Boundary terms in a cluster bound for the Hubbard model on the Tasaki square lattice at n = 1/2

Spin-½ electrons move on an infinite two-dimensional lattice with sites A, B and C in each cell. Each cell's bonds, with the far end's cell offset in brackets, are of two types:
  α (base): A–A(1,0), A–A(0,1), with t = 1
  β (teeth): A–B, A–C, B–A(1,0), C–A(0,1), with t = 0.7
Coordination numbers are 8 for A, and 2 for B and C.

  H = −Σ_bonds t T_ij + Σ_sites U d_i,

with T_ij = Σ_σ (c†_iσ c_jσ + h.c.), n_i = n_i↑ + n_i↓ and d_i = n_i↑ n_i↓. Here U = 4. There are n = 1/2 electrons per site, or 3/2 per cell, and e is the ground-state energy per site.

Take the cluster A00 B00 C00 A01 A10, with sites numbered 1 to 5 in that order. Sites are named by position, so B10 is site B of cell (1,0). Which equalities between the means of equivalent operators raise its lower bound on e most, starting from equal weights?

Bounds are rounded outwards (lower ones down, upper ones up). Gaps and percentages come from the printed numbers.

Averaging a ground state over the lattice's symmetries keeps its energy and gives equivalent terms equal means. The equivalent sites are B ~ C. So if a cluster operator h has the same total coefficient, for each type of term, as one cell of H − μ Σ n_i, then 3e − 1.5μ = ⟨h⟩, which is at least the lowest level λ of h over all sectors of particle number and Sᶻ. Each bound has its own best μ, and a cluster's means refer to a mixture of the lowest states of h with the right density. The cluster has the bonds α 14 15, β 12 13 25 34. Equal weights give
  h = −(T_14 + T_15) − 0.7(T_12 + T_13 + T_25 + T_34) + (4/3)(d_1 + d_4 + d_5) + 4(d_2 + d_3) − μ[(1/3)(n_1 + n_4 + n_5) + (n_2 + n_3)],
and e ≥ −1.4281 at μ ≈ −0.67. The largest sector has 100 states. Some of the means that should agree are (uncertified)
  d_1 0.140, d_4 0.072;
  T_12 0.787, T_25 1.003;
  n_1 0.825, n_4 0.712.

Upper bounds come from trial states. Uncorrelated sites, filled at random so as to minimize just the on-site terms, have energy 0. A Hartree–Fock state in a doubled cell (local spins up to 0.16, hardly any net spin, densities that differ by up to 0.08 on equivalent sites) gives e ≤ −0.7836. Separate strips holding 5/6 of the bonds, in matrix-product states of bond dimension 120, give e ≤ −0.7721. A gap is the distance from a lower bound to −0.7836, relative to the energy 0.7836 gained over the uncorrelated sites.

If operators F and G are equivalent in the lattice, a multiple of F − G may be added to h, and the best one forces ⟨F⟩ = ⟨G⟩. Below, operators are averaged over the permutations generated by (2 3)(4 5). We write S_i for the spin at i, X_ij = Σ_σ (c†_iσ c_jσ + h.c.) n_i,−σ and S_ij = ½ c†_i σ c_j + h.c. (σ being the Pauli matrices). For the five types of operator whose means disagree most, among simple ones on up to three orbitals, imposing just the most violated relation gives
  n_1 T_25 − n_4 T_13, with mean 0.306: e ≥ −1.3865;
  T_25 − T_12, with mean 0.216: e ≥ −1.4001;
  n_1 − n_4, with mean 0.113: e ≥ −1.4234;
  n_1 n_2 − n_2 n_5, with mean 0.112: e ≥ −1.4062;
  X_14 − X_41, with mean 0.077: e ≥ −1.4239.
Each step below makes such trials and keeps the best, reoptimizing all coefficients. An arrow is a translation, and ~ another symmetry.
step | F | G | their sites | ⟨F⟩, ⟨G⟩ before | both after | lower bound | its rise as a share of the starting gap
1 | n_1 T_25 | n_4 T_13 | A00 B00 A10 ~ A01 A00 C00 | 0.643, 0.337 | 0.486 | −1.3865 | 6.5%
2 | S_1·S_25 | S_4·S_13 | A00 B00 A10 ~ A01 A00 C00 | −0.185, −0.260 | −0.216 | −1.3731 | 2.1%
3 | n_4 d_1 | n_1 d_4 | A01 A00 ~ A00 A01 | 0.049, 0.016 | 0.035 | −1.3556 | 2.7%
4 | T_25 | T_12 | B00 A10 ~ A00 B00 | 0.971, 0.868 | 0.924 | −1.3457 | 1.5%
5 | d_1 | d_4 | A00 → A01 | 0.103, 0.088 | 0.096 | −1.3402 | 0.9%
6 | X_21 | X_25 | B00 A00 ~ B00 A10 | 0.106, 0.096 | 0.103 | −1.3391 | 0.2%
7 | X_41 | X_14 | A01 A00 ~ A00 A01 | 0.331, 0.325 | 0.327 | −1.3388 | 0.05%

At step 3 the largest mismatch, 0.076 between Y_12 and Y_25 (with Y_ij = Σ_σ (c†_iσ c_jσ + h.c.)(n_i,−σ − n_j,−σ)²), would have gained 0.0048, against 0.0175 for the one kept. Steps 1, 2, 3, 6 and 7 bring in operators that h did not contain. Rounded to three decimals, the final certificate, at μ = −0.046, adds to h
  0.048(n_1 T_25 − n_4 T_13) + 0.078(S_1·S_25 − S_4·S_13) − 0.035(n_4 d_1 − n_1 d_4) + 1.101(T_25 − T_12) + 2.657(d_1 − d_4) + 0.607(X_21 − X_25) + 0.266(X_41 − X_14).
With 0, 1, 2, … electrons the lowest levels are about 0.00, −2.31, −3.947, −3.947, −3.947, −3.62, −3.29, −1.71, 1.96, 6.76, 12.28. The proved minimum gives e ≥ [−3.9474 − 0.046 × 1.5]/3 = −1.3388.

Optimizing the weights of H's terms imposes 3 relations and gives −1.3419. Whole families, with P_ij = c†_i↑ c†_i↓ c_j↓ c_j↑ + h.c. and R_kij = c†_k↑ c†_k↓ (c_i↓ c_j↑ + c_j↓ c_i↑) + h.c., add to that:
family | more relations | lower bound | share of that gap closed
+ X_ij | 3 | −1.3388 | 0.6%
+ R_kij | 1 | −1.3397 | 0.4%
+ n_i d_j | 3 | −1.3399 | 0.4%
+ Y_ij | 1 | −1.3402 | 0.3%
+ n_i n_j | 1 | −1.3404 | 0.3%
+ S_i·S_j | 1 | −1.3406 | 0.2%
+ S_k·S_ij | 1 | −1.3407 | 0.2%
+ n_k S_i·S_j | 1 | −1.3410 | 0.2%
+ P_ij | 1 | −1.3414 | 0.1%
+ d_k T_ij | 1 | −1.3415 | 0.1%
+ the families on up to two orbitals together | 11 | −1.3387 | 0.6%
+ the families on up to three orbitals together | 17 | −1.3387 | 0.6%
The first eight families' largest mismatches at the optimized weights are X_41 0.350 against X_14 0.317; R_413 0.234 against R_125 0.197; n_4 d_1 0.040 against n_1 d_4 0.033; Y_12 0.428 against Y_25 0.383; n_1 n_2 0.191 against n_2 n_5 0.172; S_2·S_5 −0.088 against S_1·S_2 −0.109; S_4·S_13 −0.193 against S_1·S_25 −0.214; n_1 S_2·S_5 −0.022 against n_4 S_1·S_3 −0.031.
The families d_k S_i·S_j, n_k T_ij and d_i d_j, with three relations in all, gain next to nothing alone and have no row. The last row took <0.1 s from a warm start, and the seven chosen relations reach 99.9% of its gain over their starting point.

The gap 0.5551 of the best bound splits among the terms of H by the difference of their uncertified means:
term | coefficient per site | mean in the bound | in the best trial state | part of the gap
d_i on A | 4/3 | 0.097 | 0.126 | 0.039
d_i on B and C | 8/3 | 0.010 | 0.027 | 0.045
T_ij on α bonds | −2/3 | 0.947 | 0.536 | 0.274
T_ij on β bonds | −14/15 | 0.925 | 0.714 | 0.197

Result: −1.3387 ≤ e ≤ −0.7836, a gap of 71%. The lower bound comes from adding the families on up to two orbitals together, by a separate certificate that is not shown.